16 strictly correlated electrons in a power-law dot

In the continuous plane, 16 electrons have a density ρ ∝ (1 + r²/4)⁻⁴. Pairs at distance d repel with w = 1/d. V is the least mean repulsion of any plan, a joint distribution of the 16 positions with density ρ.

Bounds on V and on integrals are rounded outwards (lower ones down, upper ones up), and percentages come from the printed numbers unless stated otherwise. The tangent's constant term is rounded down.

For a closed-form bound, project each position stereographically to a unit vector X in three dimensions, with r = 0.85 on the equator. Then 1/d = cc′/|X − X′| for c² = 1.7/(0.7225 + r²). By its tangent in |X − X′|² near 1.45², 1/|X − X′| is at least 0.7064 + 0.328 X·X′. The pair sums are squares of Σc and ΣcX less self-terms, and a mean square is at least the squared mean. With ∫ρc ≥ 15.67, ∫ρc² ≤ 16.88 and |∫ρcX| ≥ 0.85, this gives V ≥ ½[0.7064(15.67² − 16.88) + 0.328(0.85² − 16.88)] ≥ 78.1.

Upper bounds. The mean number N(r) within r is 1, 2, … at r = 0.295, 0.427, 0.535, 0.634, 0.729, 0.824, 0.920, 1.02, 1.13, 1.24, 1.38, 1.53, 1.73, 2.00, 2.47. Cut ρ into 1600 thin annuli of equal weight, deal them into 100 equally likely configurations, optimize each one's angles and rotate it at random. Placing electrons at N(r) = t, 1 + t, 2 + t, … for 0 < t < 1 gives V ≤ 89.091, the zigzag t, 2 − t, 2 + t, 4 − t, 4 + t, … gives 88.922, and annealing the deal gives 88.858 (9 s).

Lower bounds. Suppose w ≥ g = u(r) + u(r′) + Σ_{l≤L} K_l(r, r′) cos lθ at all radii and mutual angles θ, where each kernel K_l is positive semidefinite. Summed over all pairs and self-pairs, its term is a sum of squared multipole moments, which average at least those of ρ (zero for l > 0). So V ≥ 15∫ρu + ½∬ρρK₀ − ½Σ∫ρK_l(r, r). A semidefinite program finds g in 20 radial splines, and interval arithmetic checks it everywhere, lowering it slightly where needed. Gaps to the best plan are relative to its repulsion:
L | unknowns | V ≥ | gap | time | g at r = r′ = 1
0 | 210 | 62.745 | 29% | 7 s | 0.500
1 | 420 | 79.474 | 11% | 11 s | 0.704 + 0.298 cos θ
2 | 630 | 85.341 | 4.0% | 9 s | 0.822 + 0.465 cos θ + 0.143 cos 2θ
3 | 840 | 87.604 | 1.4% | 16 s | 0.899 + 0.578 cos θ + 0.232 cos 2θ + 0.072 cos 3θ
4 | 1050 | 88.441 | 0.47% | 21 s | 0.951 + 0.663 cos θ + 0.297 cos 2θ + 0.123 cos 3θ + 0.039 cos 4θ
6 | 1470 | 88.755 | 0.12% | 33 s | 0.997 + 0.738 cos θ + 0.359 cos 2θ + 0.173 cos 3θ + 0.075 cos 4θ + 0.027 cos 5θ + 0.006 cos 6θ
8 | 1890 | 88.757 | 0.11% | 56 s | 0.997 + 0.739 cos θ + 0.360 cos 2θ + 0.173 cos 3θ + 0.075 cos 4θ + 0.027 cos 5θ + 0.006 cos 6θ
Terms of g under 0.0005 in size are left out.

So 88.757 ≤ V ≤ 88.858. What follows is uncertified. In the best plan, multipole fluctuations account for 4% of the unrounded gap (l = 0), 11% (l = 1), 8% (l = 2), 4% (l = 3) and 4% (l = 4). The rest is any other l, w − g on the plan's pairs, and discretization.

The bound's derivative approximates the Kantorovich potential v = δV/δρ; a trap −v would balance the repulsion. The last three columns are averages over the best plan, for an electron at r and for the count within r:
r | N(r) | ρ | v − v(3.6) | r² × outward force | distance to nearest neighbour | count's variance
0.13 | 0.20 | 3.8 | 13.4 | 0.04 | 0.53 | 0.2
0.23 | 0.62 | 3.6 | 13.2 | 0.19 | 0.52 | 0.2
0.45 | 2.20 | 3.1 | 12.2 | 1.17 | 0.54 | 0.5
0.62 | 3.85 | 2.6 | 11.1 | 2.57 | 0.58 | 0.2
0.78 | 5.54 | 2.2 | 9.99 | 4.36 | 0.61 | 0.6
0.94 | 7.21 | 1.7 | 8.85 | 6.24 | 0.67 | 0.4
1.1 | 8.76 | 1.3 | 7.75 | 8.05 | 0.73 | 0.8
1.3 | 10.44 | 0.93 | 6.48 | 9.99 | 0.83 | 0.4
1.6 | 12.37 | 0.53 | 4.87 | 12.17 | 0.98 | 0.5
1.9 | 13.68 | 0.29 | 3.60 | 13.48 | 1.1 | 0.3
2.8 | 15.38 | 0.050 | 1.19 | 15.00 | 1.8 | 0.3
3.6 | 15.79 | 0.012 | 0 | 15.17 | 2.4 | 0.2

How closely the rounded series for g follow w at r = r′ = 1 (rounded and not yet lowered, they can slightly exceed it):
θ | w | L = 1 | L = 2 | L = 4 | L = 8
15° | 3.831 | 0.992 | 1.395 | 1.955 | 2.189
30° | 1.932 | 0.962 | 1.296 | 1.654 | 1.750
45° | 1.307 | 0.915 | 1.151 | 1.294 | 1.303
60° | 1.000 | 0.853 | 0.983 | 0.992 | 0.996
75° | 0.821 | 0.781 | 0.819 | 0.798 | 0.818
90° | 0.707 | 0.704 | 0.679 | 0.693 | 0.706
105° | 0.630 | 0.627 | 0.578 | 0.629 | 0.628
120° | 0.577 | 0.555 | 0.518 | 0.575 | 0.576
150° | 0.518 | 0.446 | 0.491 | 0.506 | 0.517
180° | 0.500 | 0.406 | 0.500 | 0.501 | 0.499

Each program's dual is a relaxed pair distribution. In any plan 16 + 2⟨Σ_{i<j} cos lθ⟩ is a mean square, but these distributions need to keep it nonnegative only for l ≤ L:
l | L = 1 | L = 2 | L = 4 | L = 8 | plan
1 | 0.1 | 0.4 | 0.1 | 0.2 | 0.2
2 | −215 | 0.4 | 1.3 | 0.7 | 0.5
3 | 58 | −200 | 2.1 | 4 | 4
4 | 230 | 75 | 4 | 1.5 | 1.3
5 | −50 | 33 | −129 | 11 | 15
6 | −170 | 191 | 93 | 11 | 8